Random pinning in a harmonic triangular superlattice: the zero-point energy

Atoms of mass 1 (A) and 1/4 (B) on the infinite triangular superlattice (a triangular lattice with A on one of its three sublattices and B on the others) have one displacement x each. An A site (1/3 of all) has 6 AB bonds, and a B site has 3 AB bonds and 3 BB bonds. A bond costs ½K(x_i − x_j)², with K = 1 (AB) and 1 (BB), and each B site has a tether ½x². Independently, with probability 1/2, each tether has its stiffness multiplied by 4.
Bound the quantum ground-state energy per atom, e, with ħ = 1.

Bounds and ranges, including those in percent, are rounded outwards (lower ends down, upper ends up). Gaps and other percentages come from the printed bounds.

Let ξ = 1 or 4 be the factor on a tether's stiffness, so that ξ_k = ⟨ξᵏ⟩ = 5/2, 17/2, 65/2, 257/2. With D the force-constant matrix in mass-weighted coordinates, e = ½ tr √D per atom. This is 2.126446 to 2.126447 if every ξ = 1, and 2.488919 to 2.488920 if every ξ = 4. It is jointly concave in the ξ's and, as a trace norm, jointly convex in their square roots. By Jensen's inequality, the uniform crystal with ξ = 5/2 gives e ≤ 2.3177, and that with ξ = 9/4 = ⟨√ξ⟩² gives e ≥ 2.2873. Raising one ξ lowers D^(−1/2), and with it the slope of e in any other, so e is also concave in the probability. Two pure domains thus give e ≥ 1/2 × 2.126446 + 1/2 × 2.488919 ≥ 2.3076.

At most μ₀ = 1 mode per atom can have ω > 0. The moments μ_k = tr Dᵏ per atom are sums over closed walks on the atoms. Staying has the weight 6/m on A and (6 + ξ)/m on B, and stepping along a bond −K/m. Using one tether j times brings a factor ξ_j:
μ₁ = 18 + (8/3)ξ₁ = 74/3
μ₂ = 444 + 128ξ₁ + (32/3)ξ₂ = 2564/3
μ₃ = 12120 + 5088ξ₁ + 768ξ₂ + (128/3)ξ₃ = 98264/3
μ₄ = 348336 + 189184ξ₁ + 39424ξ₂ + 1024ξ₁² + 4096ξ₃ + (512/3)ξ₄ = 3953552/3

Now 2e sums ω over the modes, and μ_k sums ω²ᵏ. By Hölder's inequality, e ≤ ½√(μ₀μ₁) ≤ 2.4833 and e ≥ ½√(μ₁³/μ₂) ≥ 2.0952. Polynomials that are nonnegative for ω ≥ 0 and have no odd power beyond ω, summed over the modes, do better:
(ω − 3)²(ω − 6)²(ω² + 18ω + 99) = ω⁶ − 108ω⁴ + 6075ω² − 26244ω + 32076 ≥ 0, so 52488e ≤ 32076μ₀ + 6075μ₁ − 108μ₂ + μ₃, or e ≤ 2.3316.
ω(ω − 5)²(ω − 6)²(151ω³ + 3322ω² + 26431ω + 79860) = 151ω⁸ − 19322ω⁶ + 970471ω⁴ − 28919700ω² + 71874000ω ≥ 0, so 143748000e ≥ 28919700μ₁ − 970471μ₂ + 19322μ₃ − 151μ₄, or e ≥ 2.2109.

Such polynomials with n double roots need the moments up to μ_2n, and the best roots are Gauss nodes. The moments are exact, from an expansion in the fluctuations of ξ with the listed number of terms.
n | μ_2n/μ_(2n−1) | terms | e ≥ | e ≤ | gap/upper bound | seconds from n − 1 to n
2 | 40.2 | 54 | 2.224 | 2.329 | 4.5% | 0.002
3 | 42.7 | 174 | 2.2899 | 2.3105 | 0.89% | 0.003
4 | 44.1 | 513 | 2.3049 | 2.3092 | 0.19% | 0.003
5 | 45.1 | 1458 | 2.30645 | 2.30880 | 0.10% | 0.007
6 | 45.7 | 4104 | 2.30765 | 2.30856 | 0.039% | 0.02
8 | 46.6 | 30576 | 2.308429 | 2.308518 | 0.0039% | 0.2
10 | 47.2 | 219724 | 2.308500 | 2.308511 | 0.00048% | 1
11 | 47.4 | 583336 | 2.308506 | 2.308511 | 0.00022% | 5
In all, 2.308506 ≤ e ≤ 2.308511.

The random mixture lies 0.035% to 0.036% above two pure domains. At other probabilities, with n = 11:
probability | μ₁ | μ₂ | e ≥ | e ≤ | excess over domains
0.1 | 322/15 | 9556/15 | 2.162996 | 2.163018 | 0.013% to 0.016%
0.25 | 68/3 | 2156/3 | 2.217704 | 2.217716 | 0.028% to 0.030%
0.75 | 80/3 | 2972/3 | 2.398895 | 2.398897 | 0.024% to 0.025%
0.9 | 418/15 | 16084/15 | 2.452951 | 2.452952 | 0.011% to 0.012%